Seven impenetrable particles of unequal masses

Point particles of masses 2, 1, 2, 6, 1, 6 and 6 keep that order in a hard box of length 1. H = −Σ(1/mᵢ)∂ᵢ², and ψ vanishes at every contact, so this is a billiard in a 7-simplex. Bound its ground energy E, in units of π².

Bounds are rounded outwards (lower ones down, upper ones up). Percentages come from the printed bounds.

Equal masses m are free fermions with E = 140/m, and adding mass lowers E, so 70/3 ≤ E ≤ 140.

Let s₀, …, s₇ be the gaps. Their product φ is positive, and its local energy Hφ/φ, whose minimum is a lower bound (Barta), is 1/(s₀s₁) + 2/(s₁s₂) + 1/(s₂s₃) + 1/(3s₃s₄) + 2/(s₄s₅) + 1/(3s₅s₆) + 1/(3s₆s₇). Apply AM–GM with the weights (6, 6, 5, 2, 8, 2, 5)/34. The resulting monomial is least at s = (6, 12, 11, 7, 10, 10, 7, 5)/68, so π²E ≥ 8×34³/(5⁵·6¹²·7¹⁴·8⁸·10²⁵·11¹¹·12²²·30⁵)^(1/34), or E ≥ 37.80.

Dropping the kinetic energy of every (k + 1)-th particle turns it into a wall that may stand anywhere. A block between walls costs e/length², and by Hölder the blocks together cost at least (Σ∛e)³. Unequal blocks are triangles and tetrahedra, certified by finite elements. Their e and all cube roots are rounded down.

k | frozen particles | blocks' masses and e | cost
1 | 1, 3, 5, 7 | (1) 1; (6) 1/6; (6) 1/6 | (1 + 0.550 + 0.550)³ ≥ 9.261
1 | 2, 4, 6 | (2) 1/2; (2) 1/2; (1) 1; (6) 1/6 | (0.793 + 0.793 + 1 + 0.550)³ ≥ 30.84
2 | 1, 4, 7 | (1, 2) 3.643; (1, 6) 2.475 | (1.538 + 1.352)³ ≥ 24.13
2 | 2, 5 | (2) 1/2; (2, 6) 1.555; (6, 6) 5/6 | (0.793 + 1.158 + 0.941)³ ≥ 24.18
2 | 3, 6 | (2, 1) 3.643; (6, 1) 2.475; (6) 1/6 | (1.538 + 1.352 + 0.550)³ ≥ 40.70
3 | 1, 5 | (1, 2, 6) 6.832; (6, 6) 5/6 | (1.897 + 0.941)³ ≥ 22.85
3 | 2, 6 | (2) 1/2; (2, 6, 1) 7.398; (6) 1/6 | (0.793 + 1.948 + 0.550)³ ≥ 35.64
3 | 3, 7 | (2, 1) 3.643; (6, 1, 6) 4.941 | (1.538 + 1.703)³ ≥ 34.04
3 | 4 | (2, 1, 2) 8.892; (1, 6, 6) 5.220 | (2.071 + 1.734)³ ≥ 55.08

Each particle moves in k of its k + 1 rows, so E ≥ 9.261 + 30.84 ≥ 40.10, E ≥ (24.13 + 24.18 + 40.70)/2 ≥ 44.50 and E ≥ (22.85 + 35.64 + 34.04 + 55.08)/3 ≥ 49.20. From above, try Πsᵃ, with a power a for each gap.

gap | adjacent Σ1/m | a | Σ(1/m)/(2a − 1) | mean s
s₀ | 1/2 | 5/4 | 1/3 | 3.5/30 = 0.117
s₁ | 1/2 + 1 = 3/2 | 7/4 | 3/5 | 4.5/30 = 0.150
s₂ | 1 + 1/2 = 3/2 | 7/4 | 3/5 | 4.5/30 = 0.150
s₃ | 1/2 + 1/6 = 2/3 | 5/4 | 4/9 | 3.5/30 = 0.117
s₄ | 1/6 + 1 = 7/6 | 3/2 | 7/12 | 4/30 = 0.133
s₅ | 1 + 1/6 = 7/6 | 3/2 | 7/12 | 4/30 = 0.133
s₆ | 1/6 + 1/6 = 1/3 | 1 | 1/3 | 3/30 = 0.100
s₇ | 1/6 | 1 | 1/6 | 3/30 = 0.100

With Σ(2a + 1) = 30 and the fourth column's sum, Dirichlet's integral gives π²E ≤ 29×28×(164/45)/4. A polynomial factor improves on it:

degree | terms | E ≤ | excess over 55.08 | time
0 | 1 | 74.96 | 36% | 7 ms
1 | 8 | 72.75 | 32% | 7 ms
2 | 36 | 67.22 | 22% | 9 ms
3 | 120 | 65.38 | 19% | 30 ms

So 55.08 ≤ E ≤ 65.38, where the lower bound is the cost of freezing particle 4, since each row is a bound by itself. The last trial state has the mean gaps (0.109, 0.156, 0.157, 0.120, 0.141, 0.141, 0.096, 0.080).